Checking a proposed bound for the Majorana–Hubbard model on a graph of eight sites and eight bonds

The γᵢ are Hermitian, with γᵢγⱼ + γⱼγᵢ = 2δᵢⱼ, and act on 16 states, of both fermion parities. A string is a Hermitian product such as iγ₁γ₂, and squares to 1. A bound on the lowest eigenvalue E₀ is claimed by adding the numbered lines. Is the proof sound, and is the claim true?
  (a) H = 2iγ₁γ₂ + iγ₂γ₃ + iγ₂γ₄ + 2iγ₃γ₅ + iγ₃γ₆ + iγ₄γ₆ + 2iγ₄γ₇ + 2iγ₆γ₈ − γ₂γ₃γ₄γ₆
    (1) iγ₂γ₃ + iγ₄γ₆ − γ₂γ₃γ₄γ₆ ≥ −1, as the strings commute, and their product keeps the three terms from all being negative
    (2) 2iγ₁γ₂ + iγ₂γ₄ + 2iγ₄γ₇ ≥ −3, as these anticommute
    (3) 2iγ₃γ₅ ≥ −2
    (4) iγ₃γ₆ + 2iγ₆γ₈ ≥ −√5, as these anticommute
    Claim: E₀ ≥ −6 − √5
  (b) H = iγ₁γ₂ − iγ₂γ₃ − iγ₂γ₄ + iγ₃γ₅ − iγ₃γ₆ − iγ₄γ₆ + iγ₄γ₇ + iγ₆γ₈ + 2γ₂γ₃γ₄γ₆
    (1) −iγ₂γ₄ − iγ₃γ₆ + 2γ₂γ₃γ₄γ₆ ≥ −2, as one term is frustrated
    (2) iγ₁γ₂ ≥ −1
    (3) −iγ₂γ₃ + iγ₃γ₅ ≥ −1, as when one string is ±1 the rest have mean 0
    (4) −iγ₄γ₆ + iγ₄γ₇ ≥ −√2, as these anticommute
    (5) iγ₆γ₈ ≥ −1
    Claim: E₀ ≥ −5 − √2

Proved bounds are rounded outwards (lower ones down, upper ones up). Percentages come from the rounded numbers as printed.

(a) Line by line:
(1) (iγ₂γ₃)(iγ₄γ₆) = −γ₂γ₃γ₄γ₆, so when the first two terms are negative the third is positive. The cheapest term to give up leaves −1.
(2) iγ₁γ₂ and iγ₄γ₇ commute, and leave the cross term 2(2iγ₁γ₂)(2iγ₄γ₇) = −8γ₁γ₂γ₄γ₇. The square is 9 − 8γ₁γ₂γ₄γ₇, so the minimum is −√17, not −3.
(3) (2iγ₃γ₅)² = 4, so the minimum is −2.
(4) (iγ₃γ₆ + 2iγ₆γ₈)² = 5, so the minimum is −√5.
The left sides add up to H. With line (2) corrected, the argument proves only E₀ ≥ −1 − √17 − 2 − √5 = −3 − √5 − √17 ≥ −9.3592, against the claimed −6 − √5 ≈ −8.2361.

For an upper bound, start from the state with iγ₁γ₂ = iγ₃γ₅ = iγ₄γ₇ = iγ₆γ₈ = −1. With c = cos θ and s = sin θ, U = exp(iθG/2) has U†PU = cP + i·sPG if P anticommutes with G. Apply U in turn for
  G = iγ₆γ₇, c₁ = 24/25, s₁ = −7/25
  G = iγ₁γ₄, c₂ = 24/25, s₂ = −7/25
  G = iγ₅γ₆, c₃ = 24/25, s₃ = 7/25
Only products of the fixed strings have nonzero means in the starting state, so ⟨iγ₁γ₂⟩ = −c₂ = −24/25, ⟨iγ₂γ₃⟩ = 0, ⟨iγ₂γ₄⟩ = s₂ = −7/25, ⟨iγ₃γ₅⟩ = −c₃ = −24/25, ⟨iγ₃γ₆⟩ = −s₃ = −7/25, ⟨iγ₄γ₆⟩ = s₁c₂c₃ = −4032/15625, ⟨iγ₄γ₇⟩ = −c₁c₂ = −576/625, ⟨iγ₆γ₈⟩ = −c₁c₃ = −576/625, ⟨γ₂γ₃γ₄γ₆⟩ = −s₂s₃ = 49/625. This gives ⟨H⟩ = 2·(−24/25) − 7/25 + 2·(−24/25) − 7/25 − 4032/15625 + 2·(−576/625) + 2·(−576/625) − 49/625 ≤ −8.4228. That is below the claimed bound, so the claim is false.

Hence −9.3592 ≤ E₀ ≤ −8.4228, a gap of 11% of the trial energy's depth below the spectrum's mean (at 0). Numerically (uncertified) E₀ ≈ −8.5440, so the lower bound has 87% of the slack.

(b) Line by line:
(1) (−iγ₂γ₄)(−iγ₃γ₆) = γ₂γ₃γ₄γ₆, so when the first two terms are negative the third is positive. The cheapest term to give up leaves −2.
(2) (iγ₁γ₂)² = 1, so the minimum is −1.
(3) (−iγ₂γ₃ + iγ₃γ₅)² = 2, so the minimum is −√2, not −1. It is reached where no one string is ±1.
(4) (−iγ₄γ₆ + iγ₄γ₇)² = 2, so the minimum is −√2.
(5) (iγ₆γ₈)² = 1, so the minimum is −1.
The left sides add up to H. With line (3) corrected, the argument proves only E₀ ≥ −2 − 1 − √2 − √2 − 1 = −4 − 2√2 ≥ −6.8285, against the claimed −5 − √2 ≈ −6.4142.

For an upper bound, start from the state with iγ₁γ₂ = iγ₃γ₅ = iγ₄γ₇ = iγ₆γ₈ = −1. Apply U in turn for
  G = γ₂γ₃γ₆γ₇, c₁ = 15/17, s₁ = −8/17
  G = iγ₃γ₈, c₂ = 24/25, s₂ = −7/25
  G = iγ₂γ₅, c₃ = 24/25, s₃ = −7/25
  G = iγ₆γ₇, c₄ = 15/17, s₄ = 8/17
Then ⟨iγ₁γ₂⟩ = −c₁c₃ = −72/85, ⟨iγ₂γ₃⟩ = −c₁c₂s₃ = 504/2125, ⟨iγ₂γ₄⟩ = 0, ⟨iγ₃γ₅⟩ = −c₁c₂c₃ = −1728/2125, ⟨iγ₃γ₆⟩ = −c₁s₂c₄ = 63/289, ⟨iγ₄γ₆⟩ = c₁s₄ = 120/289, ⟨iγ₄γ₇⟩ = −c₁c₄ = −225/289, ⟨iγ₆γ₈⟩ = −c₁c₂c₄ = −216/289, ⟨γ₂γ₃γ₄γ₆⟩ = s₁c₂c₃c₄ + c₂s₃s₄ = −91968/180625. This gives ⟨H⟩ = −72/85 − 504/2125 − 1728/2125 − 63/289 − 120/289 − 225/289 − 216/289 + 2·(−91968/180625) ≤ −5.0749. That does not contradict the claim.

On any set of mutually anticommuting strings P, Σ⟨P⟩² ≤ 1, because the operator Σ⟨P⟩P has the mean Σ⟨P⟩² and squares to that same number. These inequalities can be added with weights. The weighted sets
  1 × {iγ₁γ₂, iγ₂γ₃, iγ₂γ₄}
  5 × {iγ₂γ₃, iγ₃γ₅, iγ₃γ₆}
  4 × {iγ₁γ₂, γ₂γ₃γ₄γ₆}
  5 × {iγ₂γ₄, iγ₄γ₆, iγ₄γ₇}
  1 × {iγ₃γ₆, iγ₄γ₆, iγ₆γ₈}
  4 × {iγ₆γ₈, γ₂γ₃γ₄γ₆}
add up to 5⟨iγ₁γ₂⟩² + 6⟨iγ₂γ₃⟩² + 6⟨iγ₂γ₄⟩² + 5⟨iγ₃γ₅⟩² + 6⟨iγ₃γ₆⟩² + 6⟨iγ₄γ₆⟩² + 5⟨iγ₄γ₇⟩² + 5⟨iγ₆γ₈⟩² + 8⟨γ₂γ₃γ₄γ₆⟩² ≤ 20. By Cauchy–Schwarz, with each squared coupling divided by its coefficient in that sum,
  ⟨H⟩² ≤ 20·(1/5 + 1/6 + 1/6 + 1/5 + 1/6 + 1/6 + 1/5 + 1/5 + 4/8) = 118/3,
so E₀ ≥ −6.2717. The claim is true, though its proof was not sound.

Hence −6.2717 ≤ E₀ ≤ −5.0749, a gap of 24% of the trial energy's depth below the spectrum's mean (at 0). Numerically E₀ ≈ −5.4641, so the lower bound has 67% of the slack.